Cutting benzo[b]fluoranthene into fragments: lower bounds in the Hubbard model

The molecule is C₂₀H₁₂, with the SMILES C1=CC=C2C(=C1)C1=CC=CC3=C1C2=CC1=CC=CC=C13. Its 20 carbons, numbered in that order, have one π orbital each, and the 24 bonds are 1–2–3–4–5–6, 7–8–…–20, 1–6, 4–13, 5–7, 7–12, 11–20 and 15–20. The Hamiltonian is H = −t Σ hᵢⱼ + U Σ nᵢ↑nᵢ↓, where hᵢⱼ = Σσ (c†ᵢσ cⱼσ + h.c.) hops along a bond. Here t = 1 and U = 4, so energies are in units of t.

We bound E₀, the lowest energy of this finite lattice model with 20 π electrons, using interacting pieces of at most six atoms.

Bounds are rounded outwards (lower ones down, upper ones up), unless marked “about”. Gaps and percentages come from the printed numbers.

From above, the best determinant found, which breaks spin symmetry with |n↑ − n↓| up to 0.77, gives −10.738 and a matrix-product state of bond dimension 300 gives E₀ ≤ −13.375, with a hopping energy of −23.0. For a lower bound, put xᵢ = nᵢ − 1 and qᵢ = xᵢ²/2. Since Σxᵢ = 0, the on-site terms equal 4Σqᵢ, and any multiple μΣxᵢ can be subtracted. If H is cut into pieces, E₀ is at least the sum of their lowest eigenvalues, each taken over all electron numbers N and spins S (Anderson's bound).

Start with the stars (an atom and its neighbours). Each term is shared equally among those of the 20 pieces that contain it. Here μ = 0. Like pieces share a row.

piece | how many | N, S | energy ≥
−(1/2)(h₁₂ + h₂₃) + (4/3)(q₁ + q₂ + q₃) | 5 | 3, 1/2 | −0.7932
−(1/2)(h₁₆ + h₅₆) + (4/3)(q₁ + q₆) + q₅ | 6 | 3, 1/2 | −0.8247
−(1/2)(h₃₄ + h₄₅ + h₄,₁₃) + (4/3)q₃ + q₄ + q₅ + q₁₃ | 6 | 4, 1 | −1.1430
−(1/2)(h₇,₁₂ + h₁₁,₁₂ + h₁₂,₁₃) + q₇ + q₁₁ + q₁₂ + q₁₃ | 1 | 4, 1 | −1.1701
−(1/2)(h₁₃,₁₄ + h₁₄,₁₅) + q₁₃ + q₁₅ + (4/3)q₁₄ | 1 | 3, 1/2 | −0.8558
−(1/2)(h₁₄,₁₅ + h₁₅,₁₆ + h₁₅,₂₀) + (4/3)(q₁₄ + q₁₆) + q₁₅ + q₂₀ | 1 | 4, 1 | −1.1152

So E₀ ≥ −5×0.7932 − 6×0.8247 − 6×1.1430 − 1.1701 − 0.8558 − 1.1152 = −18.9133. The pieces' ground states disagree: ⟨h₃₄⟩ is 0.99 in {3, 4, 5, 13} but 1.32 in {2, 3, 4} (the trial state has 1.03), and ⟨q₁₂⟩ is 0.091 in {4, 12, 13, 14} but 0.187 in {7, 11, 12, 13} (the trial state has 0.136). Moving a little of a term to the piece where it contributes the higher energy raises the sum.

The next table tunes the shares, then adds a free-electron piece that spans the whole graph (its minimum is −Σ|one-electron levels|), and then lets overlapping pieces trade terms Sᵢ·Sⱼ, xᵢxⱼ and longer hops that cancel in the sum. Each entry has its own tuned μ.

pieces | how many | atoms in each | equal | tuned | free piece | trades | gap/hopping energy | seconds
bonds | 24 | 2 | −32.09 | −32.01 | −23.68 | −23.68 | 45% | 5.9
stars | 20 | 3–4 | −18.92 | −16.48 | −16.48 | −16.39 | 13% | 10
connected triples | 36 | 3 | −21.07 | −19.29 | −18.59 | −18.51 | 22% | 27
pentagons and hexagons | 5 | 5–6 | −17.15 | −16.87 | −16.65 | −16.55 | 14% | 12
connected sets of four | 64 | 4 | −20.98 | −16.08 | −16.08 | −15.53 | 9.4% | 210
bonds with all their neighbours | 24 | 4–6 | −18.51 | −15.66 | −15.66 | −14.94 | 6.8% | 120

For the bonds with all their neighbours, the three steps remove 56%, 0% and 14% of the equal shares' gap. The stars end above the pentagons and hexagons, although the latter have up to six atoms. Without the free piece, the tuned bonds do worse than simply dropping U, which gives about −28.26.

Here is a whole certificate on the pentagons and hexagons, with the shares from the column “free piece” rounded. Here μ = −0.1. A piece's slack is its mean in the trial state less its bound.

piece | copies | N, S | energy ≥ | slack
−(h₁₂ + h₁₆ + h₂₃) − 0.8h₃₄ − 0.2h₄₅ − 0.9h₅₆ + 4(q₁ + q₂ + q₃ + q₆) + 1.8q₄ + 1.9q₅ + 0.1(x₁ + x₂ + x₃ + x₄ + x₅ + x₆) | 1 | 6, 0 | −3.115 | 0.295
−0.7(h₄₅ + h₄,₁₃ + h₅₇) − 0.6(h₇,₁₂ + h₁₂,₁₃) + 2.2q₄ + 2.1q₅ + 2.6(q₇ + q₁₃) + 2q₁₂ − 0.1x₁₂ + 0.1x₁₃ | 1 | 5, 1/2 | −1.908 | 0.880
−0.8(h₇₈ + h₁₀,₁₁) − 0.2(h₇,₁₂ + h₁₁,₁₂) − (h₈₉ + h₉,₁₀) + 1.4q₇ + 4(q₈ + q₉ + q₁₀) + 1.5q₁₁ + 0.5q₁₂ + 0.1(x₇ + x₈ + x₉ + x₁₀ + x₁₁ + x₁₂) | 1 | 6, 0 | −2.540 | 0.242
−0.5h₁₁,₁₂ − 0.6h₁₁,₂₀ − 0.2h₁₂,₁₃ − 0.8(h₁₃,₁₄ + h₁₄,₁₅) − 0.4h₁₅,₂₀ + 2.5q₁₁ + 1.5q₁₂ + 1.4q₁₃ + 4q₁₄ + 1.8q₁₅ + 1.7q₂₀ + 0.1(x₁₂ + x₁₄) | 1 | 6, 0 | −2.136 | 0.693
−0.9(h₁₅,₁₆ + h₁₉,₂₀) − 0.4h₁₅,₂₀ − (h₁₆,₁₇ + h₁₇,₁₈ + h₁₈,₁₉) + 2.2q₁₅ + 4(q₁₆ + q₁₇ + q₁₈ + q₁₉) + 2.3q₂₀ + 0.1(x₁₅ + x₁₆ + x₁₇ + x₁₈ + x₁₉ + x₂₀) | 1 | 6, 0 | −3.285 | 0.377
−0.2(h₃₄ + h₇₈ + h₇,₁₂ + h₁₀,₁₁ + h₁₂,₁₃ + h₁₃,₁₄ + h₁₄,₁₅ + h₁₅,₂₀) − 0.1(h₄₅ + h₅₆ + h₁₅,₁₆ + h₁₉,₂₀) − 0.3(h₄,₁₃ + h₅₇ + h₁₁,₁₂) − 0.4h₁₁,₂₀ | 1 | free | −3.758 | 0.880

So E₀ ≥ −3.115 − 1.908 − 2.540 − 2.136 − 3.285 − 3.758 = −16.742. The slacks add up to 3.367, which is this certificate's gap, and 26% of that lies in the piece on {4, 5, 7, 12, 13}. The best entry in the table of all the cuts gives −14.94 ≤ E₀ ≤ −13.375.